Ten impenetrable particles of unequal masses

Point particles of masses 3, 3, 2, 3, 3, 3, 3, 2, 3 and 3 keep that order in a hard box of length 1. H = −Σ(1/mᵢ)∂ᵢ², and ψ vanishes at every contact, so this is a billiard in a 10-simplex. Bound its ground energy E, in units of π².

Bounds are rounded outwards (lower ones down, upper ones up). Percentages come from the printed bounds.

Equal masses m are free fermions with E = 385/m, and adding mass lowers E, so 385/3 ≤ E ≤ 385/2.

Let s₀, …, s₁₀ be the gaps. Their product φ is positive, and its local energy Hφ/φ, whose minimum is a lower bound (Barta), is 2/(3s₀s₁) + 2/(3s₁s₂) + 1/(s₂s₃) + 2/(3s₃s₄) + 2/(3s₄s₅) + 2/(3s₅s₆) + 2/(3s₆s₇) + 1/(s₇s₈) + 2/(3s₈s₉) + 2/(3s₉s₁₀). Apply AM–GM with the weights (8, 5, 8, 6, 6, 6, 6, 8, 5, 8)/66. The resulting monomial is least at s = (8, 13, 13, 14, 12, 12, 12, 14, 13, 13, 8)/132, so π²E ≥ 8×66³/(8¹⁶·12³⁶·13⁵²·14²⁸·15¹⁰·16¹⁶·18²⁴·24¹⁶)^(1/66), or E ≥ 86.05.

Dropping the kinetic energy of every (k + 1)-th particle turns it into a wall that may stand anywhere. A block between walls costs e/length², and by Hölder the blocks together cost at least (Σ∛e)³. Unequal blocks are triangles and tetrahedra, certified by finite elements. Their e and all cube roots are rounded down.

k | frozen particles | blocks' masses and e | cost
1 | 1, 3, 5, 7, 9 | (3) 1/3; (3) 1/3; (3) 1/3; (2) 1/2; (3) 1/3 | (0.693 + 0.693 + 0.693 + 0.793 + 0.693)³ ≥ 45.30
1 | 2, 4, 6, 8, 10 | (3) 1/3; (2) 1/2; (3) 1/3; (3) 1/3; (3) 1/3 | (0.693 + 0.793 + 0.693 + 0.693 + 0.693)³ ≥ 45.30
2 | 1, 4, 7, 10 | (3, 2) 2.062; (3, 3) 5/3; (2, 3) 2.062 | (1.272 + 1.185 + 1.272)³ ≥ 51.85
2 | 2, 5, 8 | (3) 1/3; (2, 3) 2.062; (3, 3) 5/3; (3, 3) 5/3 | (0.693 + 1.272 + 1.185 + 1.185)³ ≥ 81.46
2 | 3, 6, 9 | (3, 3) 5/3; (3, 3) 5/3; (3, 2) 2.062; (3) 1/3 | (1.185 + 1.185 + 1.272 + 0.693)³ ≥ 81.46
3 | 1, 5, 9 | (3, 2, 3) 5.325; (3, 3, 2) 5.427; (3) 1/3 | (1.746 + 1.757 + 0.693)³ ≥ 73.87
3 | 2, 6, 10 | (3) 1/3; (2, 3, 3) 5.427; (3, 2, 3) 5.325 | (0.693 + 1.757 + 1.746)³ ≥ 73.87
3 | 3, 7 | (3, 3) 5/3; (3, 3, 3) 14/3; (2, 3, 3) 5.427 | (1.185 + 1.671 + 1.757)³ ≥ 98.16
3 | 4, 8 | (3, 3, 2) 5.427; (3, 3, 3) 14/3; (3, 3) 5/3 | (1.757 + 1.671 + 1.185)³ ≥ 98.16

Each particle moves in k of its k + 1 rows, so E ≥ 45.30 + 45.30 ≥ 90.60, E ≥ (51.85 + 81.46 + 81.46)/2 ≥ 107.3 and E ≥ (73.87 + 73.87 + 98.16 + 98.16)/3 ≥ 114.6. From above, try Πsᵃ, with a power a for each gap.

gap | adjacent Σ1/m | a | Σ(1/m)/(2a − 1) | mean s
s₀ | 1/3 | 5/4 | 2/9 | 3.5/43 = 0.081
s₁ | 1/3 + 1/3 = 2/3 | 3/2 | 1/3 | 4/43 = 0.093
s₂ | 1/3 + 1/2 = 5/6 | 3/2 | 5/12 | 4/43 = 0.093
s₃ | 1/2 + 1/3 = 5/6 | 3/2 | 5/12 | 4/43 = 0.093
s₄ | 1/3 + 1/3 = 2/3 | 3/2 | 1/3 | 4/43 = 0.093
s₅ | 1/3 + 1/3 = 2/3 | 3/2 | 1/3 | 4/43 = 0.093
s₆ | 1/3 + 1/3 = 2/3 | 3/2 | 1/3 | 4/43 = 0.093
s₇ | 1/3 + 1/2 = 5/6 | 3/2 | 5/12 | 4/43 = 0.093
s₈ | 1/2 + 1/3 = 5/6 | 3/2 | 5/12 | 4/43 = 0.093
s₉ | 1/3 + 1/3 = 2/3 | 3/2 | 1/3 | 4/43 = 0.093
s₁₀ | 1/3 | 5/4 | 2/9 | 3.5/43 = 0.081

With Σ(2a + 1) = 43 and the fourth column's sum, Dirichlet's integral gives π²E ≤ 42×41×(34/9)/4. A polynomial factor improves on it:

degree | terms | E ≤ | excess over 128.3 | time
0 | 1 | 164.8 | 28% | 5 ms
1 | 11 | 162.7 | 27% | 5 ms
2 | 66 | 152.0 | 18% | 10 ms
3 | 286 | 148.9 | 16% | 0.1 s

So 128.3 ≤ E ≤ 148.9, where the lower bound is the equal-mass one, which no later step beats. The last trial state has the mean gaps (0.073, 0.092, 0.098, 0.099, 0.092, 0.092, 0.092, 0.099, 0.098, 0.092, 0.073).